Lattice gas on the Shastry–Sutherland lattice, with V₁, V₂, V₄ and W

The infinite Shastry–Sutherland lattice has sites (1,−2), (−2,−1), (2,1), (−1,2), repeated with periods (6,0) and (0,6), with metric R² = x² + y². Each site has an occupation n = 0 or 1, and H = Σ V nᵢnⱼ + Σ W nᵢnⱼnₖ, counting each pair once, with couplings labelled by symmetry class. W acts on every image of the triangle (4,−1), (2,1), (−1,2) (2 per site).

class | R² | example | pairs per site
1 | 8 | (4,−1) to (2,1) | 1/2
2 | 10 | (2,1) to (−1,2) | 2
4 | 32 | (1,−2) to (5,2) | 1/2

Bound the least energy per site E₀ at each density θ from 0 to 1, for (V₁, V₂, V₄, W) = (12, 3, −8, 3), (5, 5, 2, 1), (12, 7, −3, 4), (20, 4, 3, −3), (12, 5, 3, −1), (10, 3, −5, −1), (10, 7, 4, 2), (6, 6, 2, −1), (10, 3, 6, −2) and (6, 3, 1, −1).

With spatial averages θ = ⟨n⟩, P = ⟨nᵢnⱼ⟩ and T = ⟨nᵢnⱼnₖ⟩, the energy per site is E = (1/2)V₁P₁ + 2V₂P₂ + (1/2)V₄P₄ + 2WT. An inequality that holds in every state of a small cluster can be averaged over all the cluster's symmetry images. That makes it a linear constraint on these moments in any configuration, periodic or not. Below, a, b, c, … are the values on a cluster's sites, in order, and brackets give the classes of their pairs. Coexisting domains of two structures attain the chord between their points (θ, E). Kanamori's method proves a chord to be E₀ by writing E minus the chord as a sum of nonnegative terms.

For (12, 3, −8, 3), E = 6P₁ + 6P₂ − 4P₄ + 6T. A search of periodic cells suggests these structures, with moments (θ, P₁, P₂, P₄, T):
I: the empty lattice; (0, 0, 0, 0, 0); E = 0
II: particles only where y ≡ 1, 5 mod 9 (12-site cell); (1/3, 0, 0, 1/3, 0); E = −4/3
III: particles only where y ≡ 0, 3 mod 4 (8-site cell); (1/2, 0, 1/4, 1/2, 0); E = −1/2
IV: vacancies only where y ≡ 1, 5 mod 9 (12-site cell); (2/3, 1/3, 1/3, 2/3, 1/6); E = 7/3
V: vacancies only where y ≡ 1 mod 4 (8-site cell); (3/4, 1/2, 1/2, 3/4, 1/4); E = 9/2
VI: the full lattice; (1, 1, 1, 1, 1); E = 14

On the pair a (1,−2), b (5,2) [in class 4], L₁ = ⟨b(1−a)⟩ = θ − P₄ ≥ 0.
Chord I–II is exact, as E + 4θ = 4L₁ + 6P₁ + 6P₂ + 6T ≥ 0.
On the triangle a (2,1), b (−1,2), c (1,4) [bc in class 1; ab, ac in 2], the integer N = a+b+c has ⟨N⟩ = 3θ and ⟨N²⟩ = 3θ + 2P₁ + 4P₂, so (N−1)(N−2) ≥ 0 gives L₂ = 1 − 3θ + P₁ + 2P₂ ≥ 0.
Chord II–III is exact, as E − (5θ − 3) = 4L₁ + 3L₂ + 3P₁ + 6T ≥ 0.
On (4,−1), (2,1) [in class 1], L₃ = ⟨(1−a)(1−b)⟩ = 1 − 2θ + P₁ ≥ 0.
On a (4,−1), b (2,1), c (−1,2), d (1,4) [ab, cd in class 1; abc, abd in T], L₄ = ⟨abcd + a(1−b)(1−c)(1−d) + (1−a)(1−c)(1−d)⟩ = 1 − 2θ + 2T ≥ 0.
Chord III–IV is exact, as E − (17θ − 9) = 4L₁ + 3L₂ + 3L₃ + 3L₄ ≥ 0.
On (2,1), (−1,2) [in class 2], L₅ = ⟨(1−a)(1−b)⟩ = 1 − 2θ + P₂ ≥ 0.
Chord IV–V is exact, as E − (26θ − 15) = 4L₁ + 6L₃ + 3L₄ + 6L₅ ≥ 0.
On (4,−1), (2,1), (−1,2) [ab in 1; bc in 2; abc in T], L₆ = ⟨b(1−a)(1−c)⟩ = θ − P₁ − P₂ + T ≥ 0.
Chord V–VI is exact, as E − (38θ − 24) = 4L₁ + 12L₃ + 12L₅ + 6L₆ ≥ 0.

So at chemical potential μ the ground state has θ = 1/3 for −4 < μ < 5, θ = 1/2 for 5 < μ < 17, θ = 2/3 for 17 < μ < 26 and θ = 3/4 for 26 < μ < 38. A linear program at fixed θ also bounds E₀, starting from the range that the one-site moment leaves each term alone (Fréchet's inequalities). The table gives its bound at the θ of II, III, IV and V as larger clusters are admitted, and the worst gap there, relative to the 13/4 by which III beats a random arrangement with the same θ, which has E = 11/4.

θ | 1/3 | 1/2 | 2/3 | 3/4 | gap
each term alone (Fréchet) | −4/3 | −2 | 4/3 | 9/2 | 46%
plus L on ≤ 3 sites | −4/3 | −1/2 | 4/3 | 9/2 | 31%
plus L on ≤ 4 sites | −4/3 | −1/2 | 7/3 | 9/2 | 0

For (5, 5, 2, 1), E = (5/2)P₁ + 10P₂ + P₄ + 2T. The candidates are:
I: θ = 0, E = 0
VII: particles only where x + y ≡ 2 mod 3 (4-site cell); (1/4, 0, 0, 0, 0); E = 0
II: θ = 1/3, E = 1/3
VIII: particles only where x ≡ 0 mod 2 (4-site cell); (1/2, 1/2, 0, 1/2, 0); E = 7/4
IV: θ = 2/3, E = 31/6
IX: vacancies only where x + y ≡ 2 mod 3 (4-site cell); (3/4, 1/2, 1/2, 1/2, 1/4); E = 29/4
VI: θ = 1, E = 31/2

Chord I–VII is exact, as E = (5/2)P₁ + 10P₂ + P₄ + 2T ≥ 0.
On the rhombus a (1,−2), b (4,−1), c (2,1), d (5,2) [bc in 1; ab, ac, bd, cd in 2; ad in 4], N = a+b+c+d has ⟨N⟩ = 4θ and ⟨N²⟩ = 4θ + 2P₁ + 8P₂ + 2P₄, so (N−1)(N−2) ≥ 0 gives L₇ = 1 − 4θ + P₁ + 4P₂ + P₄ ≥ 0.
Chord VII–II is exact, as E − (4θ − 1) = L₇ + (3/2)P₁ + 6P₂ + 2T ≥ 0.
Chord II–VIII is exact, as E − ((17/2)θ − 5/2) = (3/2)L₂ + L₇ + 3P₂ + 2T ≥ 0.
On the sites of L₇, N = a+b+c+d has ⟨N⟩ = 4θ and ⟨N²⟩ = 4θ + 2P₁ + 8P₂ + 2P₄, so (N−2)(N−3) ≥ 0 gives L₈ = 3 − 8θ + P₁ + 4P₂ + P₄ ≥ 0.
Chord VIII–IV is exact, as E − ((41/2)θ − 17/2) = (3/2)L₁ + L₄ + (5/2)L₈ ≥ 0.
Chord IV–IX is exact, as E − (25θ − 23/2) = (3/2)L₃ + L₄ + 6L₅ + L₈ ≥ 0.
On the sites of L₁, L₉ = ⟨(1−a)(1−b)⟩ = 1 − 2θ + P₄ ≥ 0.
Chord IX–VI is exact, as E − (33θ − 35/2) = (9/2)L₃ + 12L₅ + 2L₆ + L₉ ≥ 0.
So θ = 1/4 for 0 < μ < 4, θ = 1/3 for 4 < μ < 17/2, θ = 1/2 for 17/2 < μ < 41/2, θ = 2/3 for 41/2 < μ < 25 and θ = 3/4 for 25 < μ < 33.

For (12, 7, −3, 4), E = 6P₁ + 14P₂ − (3/2)P₄ + 8T. The candidates are:
I: θ = 0, E = 0
II: θ = 1/3, E = −1/2
VIII: θ = 1/2, E = 9/4
IV: θ = 2/3, E = 7
V: θ = 3/4, E = 87/8
VI: θ = 1, E = 53/2

Chord I–II is exact, as E + (3/2)θ = (3/2)L₁ + 6P₁ + 14P₂ + 8T ≥ 0.
Chord II–VIII is exact, as E − ((33/2)θ − 6) = (3/2)L₁ + 6L₂ + 2P₂ + 8T ≥ 0.
Chord VIII–IV is exact, as E − ((57/2)θ − 12) = (3/2)L₁ + 6L₂ + 4L₄ + 2L₅ ≥ 0.
Chord IV–V is exact, as E − ((93/2)θ − 24) = (3/2)L₁ + 6L₃ + 4L₄ + 14L₅ ≥ 0.
Chord V–VI is exact, as E − ((125/2)θ − 36) = (3/2)L₁ + 14L₃ + 22L₅ + 8L₆ ≥ 0.
So θ = 1/3 for −3/2 < μ < 33/2, θ = 1/2 for 33/2 < μ < 57/2, θ = 2/3 for 57/2 < μ < 93/2 and θ = 3/4 for 93/2 < μ < 125/2. At θ = 2/3 the linear program's bound, with Fréchet's inequalities always kept, drops from 7 to 17/3 without L₄. No other single L matters there.

For (20, 4, 3, −3), E = 10P₁ + 8P₂ + (3/2)P₄ − 6T. The candidates are:
I: θ = 0, E = 0
VII: θ = 1/4, E = 0
II: θ = 1/3, E = 1/2
X: particles only where x ≡ 2 mod 3 (4-site cell); (1/2, 0, 1/4, 0, 0); E = 2
XI: vacancies only where y ≡ 1, 8 mod 12 (8-site cell); (3/4, 1/2, 1/2, 1/2, 3/8); E = 15/2
VI: θ = 1, E = 27/2

On (4,−1), (2,1), (−1,2) [ab in class 1; abc in T], L₁₀ = ⟨ab(1−c)⟩ = P₁ − T ≥ 0.
Chord I–VII is exact, as E = 6L₁₀ + 4P₁ + 8P₂ + (3/2)P₄ ≥ 0.
Chord VII–II is exact, as E − (6θ − 3/2) = (3/2)L₇ + 6L₁₀ + (5/2)P₁ + 2P₂ ≥ 0.
Chord II–X is exact, as E − (9θ − 5/2) = L₂ + (3/2)L₇ + 6L₁₀ + (3/2)P₁ ≥ 0.
On a (4,−1), b (2,1), c (−1,2), d (1,4) [ab, cd in 1; bc, bd in 2; abc, abd in T], L₁₁ = ⟨a(1−c)(1−d) + bcd(1−a) + (1−a)(1−b)(1−c)(1−d)⟩ = 1 − 3θ + 2P₁ + 2P₂ − 2T ≥ 0.
Chord X–XI is exact, as E − (22θ − 9) = (7/2)L₃ + (1/2)L₈ + L₉ + 3L₁₁ ≥ 0.
Chord XI–VI is exact, as E − (24θ − 21/2) = 4L₃ + 2L₅ + (3/2)L₉ + 3L₁₁ ≥ 0.
So θ = 1/4 for 0 < μ < 6, θ = 1/3 for 6 < μ < 9, θ = 1/2 for 9 < μ < 22 and θ = 3/4 for 22 < μ < 24.

For (12, 5, 3, −1), E = 6P₁ + 10P₂ + (3/2)P₄ − 2T. The candidates are:
I: θ = 0, E = 0
VII: θ = 1/4, E = 0
II: θ = 1/3, E = 1/2
X: θ = 1/2, E = 5/2
IV: θ = 2/3, E = 6
XI: θ = 3/4, E = 8
VI: θ = 1, E = 31/2

Chord I–VII is exact, as E = 2L₁₀ + 4P₁ + 10P₂ + (3/2)P₄ ≥ 0.
Chord VII–II is exact, as E − (6θ − 3/2) = (3/2)L₇ + 2L₁₀ + (5/2)P₁ + 4P₂ ≥ 0.
Chord II–X is exact, as E − (12θ − 7/2) = 2L₂ + (3/2)L₇ + 2L₁₀ + (1/2)P₁ ≥ 0.
Chord X–IV is exact, as E − (21θ − 8) = L₂ + (3/2)L₃ + (3/2)L₈ + L₁₁ ≥ 0.
Chord IV–XI is exact, as E − (24θ − 10) = (5/2)L₃ + 2L₅ + (3/2)L₈ + L₁₁ ≥ 0.
Chord XI–VI is exact, as E − (30θ − 29/2) = 4L₃ + 8L₅ + (3/2)L₉ + L₁₁ ≥ 0.
So θ = 1/4 for 0 < μ < 6, θ = 1/3 for 6 < μ < 12, θ = 1/2 for 12 < μ < 21, θ = 2/3 for 21 < μ < 24 and θ = 3/4 for 24 < μ < 30.

For (10, 3, −5, −1), E = 5P₁ + 6P₂ − (5/2)P₄ − 2T. The candidates are:
I: θ = 0, E = 0
II: θ = 1/3, E = −5/6
III: θ = 1/2, E = 1/4
IV: θ = 2/3, E = 5/3
VI: θ = 1, E = 13/2

Chord I–II is exact, as E + (5/2)θ = (5/2)L₁ + 2L₁₀ + 3P₁ + 6P₂ ≥ 0.
Chord II–III is exact, as E − ((13/2)θ − 3) = (5/2)L₁ + 3L₂ + 2L₁₀ ≥ 0.
Chord III–IV is exact, as E − ((17/2)θ − 4) = (5/2)L₁ + 2L₂ + L₃ + L₁₁ ≥ 0.
Chord IV–VI is exact, as E − ((29/2)θ − 8) = (5/2)L₁ + 3L₃ + 4L₅ + L₁₁ ≥ 0.
So θ = 1/3 for −5/2 < μ < 13/2, θ = 1/2 for 13/2 < μ < 17/2 and θ = 2/3 for 17/2 < μ < 29/2.

For (10, 7, 4, 2), E = 5P₁ + 14P₂ + 2P₄ + 4T. The candidates are:
I: θ = 0, E = 0
VII: θ = 1/4, E = 0
II: θ = 1/3, E = 2/3
X: θ = 1/2, E = 7/2
IV: θ = 2/3, E = 25/3
IX: θ = 3/4, E = 23/2
VI: θ = 1, E = 25

Chord I–VII is exact, as E = 5P₁ + 14P₂ + 2P₄ + 4T ≥ 0.
Chord VII–II is exact, as E − (8θ − 2) = 2L₇ + 3P₁ + 6P₂ + 4T ≥ 0.
Chord II–X is exact, as E − (17θ − 5) = 3L₂ + 2L₇ + 4T ≥ 0.
Chord X–IV is exact, as E − (29θ − 11) = 3L₂ + 2L₄ + 2L₈ ≥ 0.
Chord IV–IX is exact, as E − (38θ − 17) = 3L₃ + 2L₄ + 6L₅ + 2L₈ ≥ 0.
Chord IX–VI is exact, as E − (54θ − 29) = 9L₃ + 18L₅ + 4L₆ + 2L₉ ≥ 0.
So θ = 1/4 for 0 < μ < 8, θ = 1/3 for 8 < μ < 17, θ = 1/2 for 17 < μ < 29, θ = 2/3 for 29 < μ < 38 and θ = 3/4 for 38 < μ < 54. At θ = 1/2 the linear program's bound drops from 7/2 to 3 without L₂. No other single L matters there.

For (6, 6, 2, −1), E = 3P₁ + 12P₂ + P₄ − 2T. The candidates are:
I: θ = 0, E = 0
VII: θ = 1/4, E = 0
II: θ = 1/3, E = 1/3
VIII: θ = 1/2, E = 2
IV: θ = 2/3, E = 16/3
XI: θ = 3/4, E = 29/4
VI: θ = 1, E = 14

Chord I–VII is exact, as E = 2L₁₀ + P₁ + 12P₂ + P₄ ≥ 0.
Chord VII–II is exact, as E − (4θ − 1) = L₇ + 2L₁₀ + 8P₂ ≥ 0.
On (4,−1), (2,1), (−1,2) [bc in class 2; abc in T], L₁₂ = ⟨bc(1−a)⟩ = P₂ − T ≥ 0.
Chord II–VIII is exact, as E − (10θ − 3) = 2L₂ + L₇ + 2L₁₂ + 2P₂ ≥ 0.
On a (1,−2), b (−2,−1), c (2,1), d (−1,2), e (1,4), add these lines, whose means follow the arrows:
  −b − 2(a + c + e) − 3d → −10θ
  2de → 2P₁
  2(bd + ce) + ab + ac + cd → 7P₂
  ad − bc → 0, in a further class 3, with R² = 20
  −2bde → −2T
Over 2⁵ states the least sum is −4, so L₁₃ = 4 − 10θ + 2P₁ + 7P₂ − 2T ≥ 0.
Chord VIII–IV is exact, as E − (20θ − 8) = L₅ + L₈ + L₁₃ ≥ 0.
Chord IV–XI is exact, as E − (23θ − 10) = 6L₅ + L₈ + L₁₁ ≥ 0.
Chord XI–VI is exact, as E − (27θ − 13) = L₃ + 10L₅ + L₉ + L₁₁ ≥ 0.
So θ = 1/4 for 0 < μ < 4, θ = 1/3 for 4 < μ < 10, θ = 1/2 for 10 < μ < 20, θ = 2/3 for 20 < μ < 23 and θ = 3/4 for 23 < μ < 27.

For (10, 3, 6, −2), E = 5P₁ + 6P₂ + 3P₄ − 4T. The candidates are:
I: θ = 0, E = 0
VII: θ = 1/4, E = 0
X: θ = 1/2, E = 3/2
XI: θ = 3/4, E = 11/2
VI: θ = 1, E = 10

Chord I–VII is exact, as E = 4L₁₀ + P₁ + 6P₂ + 3P₄ ≥ 0.
On a (4,−1), b (2,1), c (−1,2), d (1,4), e (−2,5), add:
  −(b + c + d + e) → −4θ
  ab + cd → 2P₁
  bc + bd + ce + de → 4P₂
  be → P₄
  −(abc + abd) → −2T
Over 2⁵ states the least sum is −1, so L₁₄ = 1 − 4θ + 2P₁ + 4P₂ + P₄ − 2T ≥ 0.
Chord VII–X is exact, as E − (6θ − 3/2) = L₇ + 3L₁₀ + (1/2)L₁₄ + (3/2)P₄ ≥ 0.
Chord X–XI is exact, as E − (16θ − 13/2) = (1/2)L₃ + (1/2)L₈ + (5/2)L₉ + 2L₁₁ ≥ 0.
Chord XI–VI is exact, as E − (18θ − 8) = L₃ + 2L₅ + 3L₉ + 2L₁₁ ≥ 0.
So θ = 1/4 for 0 < μ < 6, θ = 1/2 for 6 < μ < 16 and θ = 3/4 for 16 < μ < 18.

For (6, 3, 1, −1), E = 3P₁ + 6P₂ + (1/2)P₄ − 2T. The candidates are:
I: θ = 0, E = 0
VII: θ = 1/4, E = 0
II: θ = 1/3, E = 1/6
XII: particles only where y ≡ 1, 4, 8, 11 mod 12 (8-site cell); (1/2, 1/4, 1/8, 1/4, 1/8); E = 11/8
IV: θ = 2/3, E = 3
XI: θ = 3/4, E = 4
VI: θ = 1, E = 15/2

Chord I–VII is exact, as E = 2L₁₀ + P₁ + 6P₂ + (1/2)P₄ ≥ 0.
Chord VII–II is exact, as E − (2θ − 1/2) = (1/2)L₇ + 2L₁₀ + (1/2)P₁ + 4P₂ ≥ 0.
Chord II–XII is exact, as E − ((29/4)θ − 9/4) = (3/2)L₂ + (1/4)L₁₁ + (1/2)L₁₂ + (1/2)L₁₄ ≥ 0.
On a (1,−2), b (−2,−1), c (−4,1), d (2,1), e (−1,2), f (1,4), add:
  −(a + b + c + f) − 2(d + e) → −8θ
  bc + ef → 2P₁
  ab + ad + be + ce + de + df → 6P₂
  −(abc + bef) → −2T
Over 2⁶ states the least sum is −3, so L₁₅ = 3 − 8θ + 2P₁ + 6P₂ − 2T ≥ 0.
Chord XII–IV is exact, as E − ((39/4)θ − 7/2) = (1/2)L₂ + (1/2)L₈ + (3/4)L₁₁ + (1/4)L₁₅ ≥ 0.
Chord IV–XI is exact, as E − (12θ − 5) = (1/2)L₃ + 2L₅ + (1/2)L₈ + L₁₁ ≥ 0.
Chord XI–VI is exact, as E − (14θ − 13/2) = L₃ + 4L₅ + (1/2)L₉ + L₁₁ ≥ 0.
So θ = 1/4 for 0 < μ < 2, θ = 1/3 for 2 < μ < 29/4, θ = 1/2 for 29/4 < μ < 39/4, θ = 2/3 for 39/4 < μ < 12 and θ = 3/4 for 12 < μ < 14.

The searches whose results were kept took 0.7 s.